Bazley against Temple for masses 1, 1 and 50 and charges −3/4, −1 and 2

In the 3D continuum (ħ = 1), three particles with masses 1, 1 and 50 and charges −3/4, −1 and 2 have
H = p₁²/2 + p₂²/2 + p₃²/100 + 3/(4r₁₂) − 3/(2r₁₃) − 2/r₂₃.
E is the bottom of the spectrum at zero total momentum, with no exchange symmetry imposed.

Final and intermediate bounds are rounded outwards (lower ones down, upper ones up), with the masses around a fixed centre rounded up. Gaps come from the printed bounds.

1. Bazley's projection. Since p₃² = (p₁ + p₂)² = −p₁²/2 + p₂²/3 + (2/3)((3/2)p₁ + p₂)², the kinetic energy is at least that of masses 1.02 and 0.994 around a fixed centre. Without 3/(4r₁₂) the ground state is exp(−1.53r₁₃ − 1.988r₂₃), at −1.1475 − 1.988 = −3.1355, and the next level is 0.860625 higher. That alone gives E ≥ −3.1355. The bare ground state has ⟨r₁₂⟩ = 3/3.06 + 3/3.976 − (3·1.53² + 7·1.53·1.988 + 3·1.988²)/(2·3.518³) ≤ 1.274, so by Cauchy–Schwarz 3/(4r₁₂) is at least (3/4)/1.274 times its projector. That lifts this one state and leaves the next level where it is.
E ≥ −3.1355 + min((3/4)/1.274, 0.860625) ≥ −2.5469. It also shows that H's second level is at least −2.2749.

2. Screened exponents. For ψ = exp(−1.1r₁₃ − 1.9r₂₃),
Hψ/ψ = −2.4582 − 0.378/r₁₃ − 0.062/r₂₃ + 3/(4r₁₂) − 0.0418·cos θ, with θ the angle at 3.
1/r₁₃ has mean and standard deviation 1.1, and 1/r₂₃ has 1.9; cos θ has mean 0 and variance 1/3. These are independent. Particle 2's cloud has the potential 1/r − (1.9 + 1/r)e^(−3.8r), and ⟨1/r₁₂²⟩ = ∫k dk/((1 + k²/4.84)(1 + k²/14.44))².
⟨1/r₁₂⟩ = 1.1·1.9·(1.1² + 3·1.1·1.9 + 1.9²)/3³ ≈ 0.8584481
⟨1/r₁₂²⟩ = 2·2.09²·4.82/2.4² − 8·2.09⁴·ln(1.9/1.1)/2.4³ ≈ 1.275653, so Var(1/r₁₂) ≈ 0.538720
⟨1/(r₁₂r₁₃)⟩ = 1.1²·1.9·4.9/3² ≈ 1.251678, so their covariance is about 0.307385
⟨1/(r₁₂r₂₃)⟩ = 1.9²·1.1·4.1/3² ≈ 1.809011, so their covariance is about 0.177960
⟨cos θ/r₁₂⟩ = 2.09²/3³ ≈ 0.161781
H's mean is −2.4582 − 0.378·1.1 − 0.062·1.9 + (3/4)·0.8584481, between −2.3480 and −2.3479, so E ≤ −2.3479. Its variance, about (0.378·1.1)² + (0.062·1.9)² + 0.0418²/3 + (9/16)·0.538720 − 0.567·0.307385 − 0.093·0.177960 − 0.0627·0.161781, is at most 0.2894.
Temple's inequality, mean − variance/(second level − mean), gives E ≥ −2.3480 − 0.2894/(2.3479 − 2.2749) ≥ −6.3124.

Result: −2.5469 ≤ E ≤ −2.3479. Relative to the trial state's total binding, 2.3479, the gaps are 33.5% (no repulsion), 8.5% (Bazley) and 169% (Temple, screened exponents). A large basis gives −2.3736 (uncertified), 0.1733 above the lower bound and 0.0257 below the upper. By Eckart's inequality, the ground state's weight in exp(−1.1r₁₃ − 1.9r₂₃) is at least (2.3479 − 2.2749)/(2.5469 − 2.2749) ≥ 0.26.

Second case. Three particles with masses 1, 1 and 50 and charges −3/4, −1 and 3 have
H = p₁²/2 + p₂²/2 + p₃²/100 + 3/(4r₁₂) − 9/(4r₁₃) − 3/r₂₃.

1. Bazley's projection. Since p₃² = (p₁ + p₂)² = −p₁²/2 + p₂²/3 + (2/3)((3/2)p₁ + p₂)², the kinetic energy is at least that of masses 1.02 and 0.994 around a fixed centre. Without 3/(4r₁₂) the ground state is exp(−2.295r₁₃ − 2.982r₂₃), at −2.581875 − 4.473 = −7.054875, and the next level is 1.93640625 higher. That alone gives E ≥ −7.055. The bare ground state has ⟨r₁₂⟩ = 3/4.59 + 3/5.964 − (3·2.295² + 7·2.295·2.982 + 3·2.982²)/(2·5.277³) ≤ 0.8491, so by Cauchy–Schwarz 3/(4r₁₂) is at least (3/4)/0.8491 times its projector.
E ≥ −7.054875 + min((3/4)/0.8491, 1.93640625) ≥ −6.172. It also shows that H's second level is at least −5.119.

2. Unscreened exponents. For ψ = exp(−2.21r₁₃ − 2.94r₂₃),
Hψ/ψ = −6.899127 + 0.0042/r₁₃ − 0.0012/r₂₃ + 3/(4r₁₂) − 0.129948·cos θ, with θ the angle at 3.
1/r₁₃ has mean and standard deviation 2.21, and 1/r₂₃ has 2.94; cos θ has mean 0 and variance 1/3. These are independent. Particle 2's cloud has the potential 1/r − (2.94 + 1/r)e^(−5.88r), and ⟨1/r₁₂²⟩ = ∫k dk/((1 + k²/19.5364)(1 + k²/34.5744))².
⟨1/r₁₂⟩ = 2.21·2.94·(2.21² + 3·2.21·2.94 + 2.94²)/5.15³ ≈ 1.5707015
⟨1/r₁₂²⟩ = 2·6.4974²·13.5277/3.7595² − 8·6.4974⁴·ln(2.94/2.21)/3.7595³ ≈ 4.2274619, so Var(1/r₁₂) ≈ 1.76036
⟨1/(r₁₂r₁₃)⟩ = 2.21²·2.94·8.09/5.15² ≈ 4.3799176, so their covariance is about 0.908667
⟨1/(r₁₂r₂₃)⟩ = 2.94²·2.21·7.36/5.15² ≈ 5.3009083, so their covariance is about 0.683046
⟨cos θ/r₁₂⟩ = 6.4974²/5.15³ ≈ 0.309070
H's mean is −6.899127 + 0.0042·2.21 − 0.0012·2.94 + (3/4)·1.5707015, between −5.716 and −5.715, so E ≤ −5.715. Its variance, about (0.0042·2.21)² + (0.0012·2.94)² + 0.129948²/3 + (9/16)·1.76036 + 0.0063·0.908667 − 0.0018·0.683046 − 0.194922·0.309070, is at most 0.9402.
Temple's inequality, mean − variance/(second level − mean), gives E ≥ −5.716 − 0.9402/(5.715 − 5.119) ≥ −7.294.

3. Screened exponents. For ψ = exp(−1.9r₁₃ − 2.8r₂₃),
Hψ/ψ = −5.8395 − 0.312/r₁₃ − 0.144/r₂₃ + 3/(4r₁₂) − 0.1064·cos θ.
1/r₁₃ has mean and standard deviation 1.9, and 1/r₂₃ has 2.8.
⟨1/r₁₂⟩ = 1.9·2.8·(1.9² + 3·1.9·2.8 + 2.8²)/4.7³ ≈ 1.4045173
⟨1/r₁₂²⟩ = 2·5.32²·11.45/4.23² − 8·5.32⁴·ln(2.8/1.9)/4.23³ ≈ 3.3914278, so Var(1/r₁₂) ≈ 1.4188
⟨1/(r₁₂r₁₃)⟩ = 1.9²·2.8·7.5/4.7² ≈ 3.4318696, so their covariance is about 0.76329
⟨1/(r₁₂r₂₃)⟩ = 2.8²·1.9·6.6/4.7² ≈ 4.4505930, so their covariance is about 0.51794
⟨cos θ/r₁₂⟩ = 5.32²/4.7³ ≈ 0.27260
H's mean is −5.8395 − 0.312·1.9 − 0.144·2.8 + (3/4)·1.4045173, between −5.783 and −5.782, so E ≤ −5.782. Its variance, about (0.312·1.9)² + (0.144·2.8)² + 0.1064²/3 + (9/16)·1.4188 − 0.468·0.76329 − 0.216·0.51794 − 0.1596·0.27260, is at most 0.8033.
Temple's inequality gives E ≥ −5.783 − 0.8033/(5.782 − 5.119) ≥ −6.995.

4. Retuned exponents, aimed at Temple's bound. For ψ = exp(−1.98r₁₃ − 2.88r₂₃),
Hψ/ψ = −6.229548 − 0.2304/r₁₃ − 0.0624/r₂₃ + 3/(4r₁₂) − 0.114048·cos θ.
1/r₁₃ has mean and standard deviation 1.98, and 1/r₂₃ has 2.88.
⟨1/r₁₂⟩ = 1.98·2.88·(1.98² + 3·1.98·2.88 + 2.88²)/4.86³ ≈ 1.4566072
⟨1/r₁₂²⟩ = 2·5.7024²·12.2148/4.374² − 8·5.7024⁴·ln(2.88/1.98)/4.374³ ≈ 3.6459249, so Var(1/r₁₂) ≈ 1.52422
⟨1/(r₁₂r₁₃)⟩ = 1.98²·2.88·7.74/4.86² ≈ 3.6999111, so their covariance is about 0.815829
⟨1/(r₁₂r₂₃)⟩ = 2.88²·1.98·6.84/4.86² ≈ 4.7559111, so their covariance is about 0.560882
⟨cos θ/r₁₂⟩ = 5.7024²/4.86³ ≈ 0.283274
H's mean is −6.229548 − 0.2304·1.98 − 0.0624·2.88 + (3/4)·1.4566072, between −5.773 and −5.772, so E ≤ −5.772. Its variance, about (0.2304·1.98)² + (0.0624·2.88)² + 0.114048²/3 + (9/16)·1.52422 − 0.3456·0.815829 − 0.0936·0.560882 − 0.171072·0.283274, is at most 0.7193.
Temple's inequality gives E ≥ −5.773 − 0.7193/(5.772 − 5.119) ≥ −6.875.

Result: −6.172 ≤ E ≤ −5.782. Relative to the trial state's total binding, 5.782, the gaps are 22.0% (no repulsion), 6.7% (Bazley), 26.2% (Temple, unscreened exponents), 21.0% (Temple, screened exponents) and 18.9% (Temple, retuned exponents). A large basis gives −5.808 (uncertified). By Eckart's inequality, the ground state's weight in exp(−1.9r₁₃ − 2.8r₂₃) is at least (5.782 − 5.119)/(6.172 − 5.119) ≥ 0.62.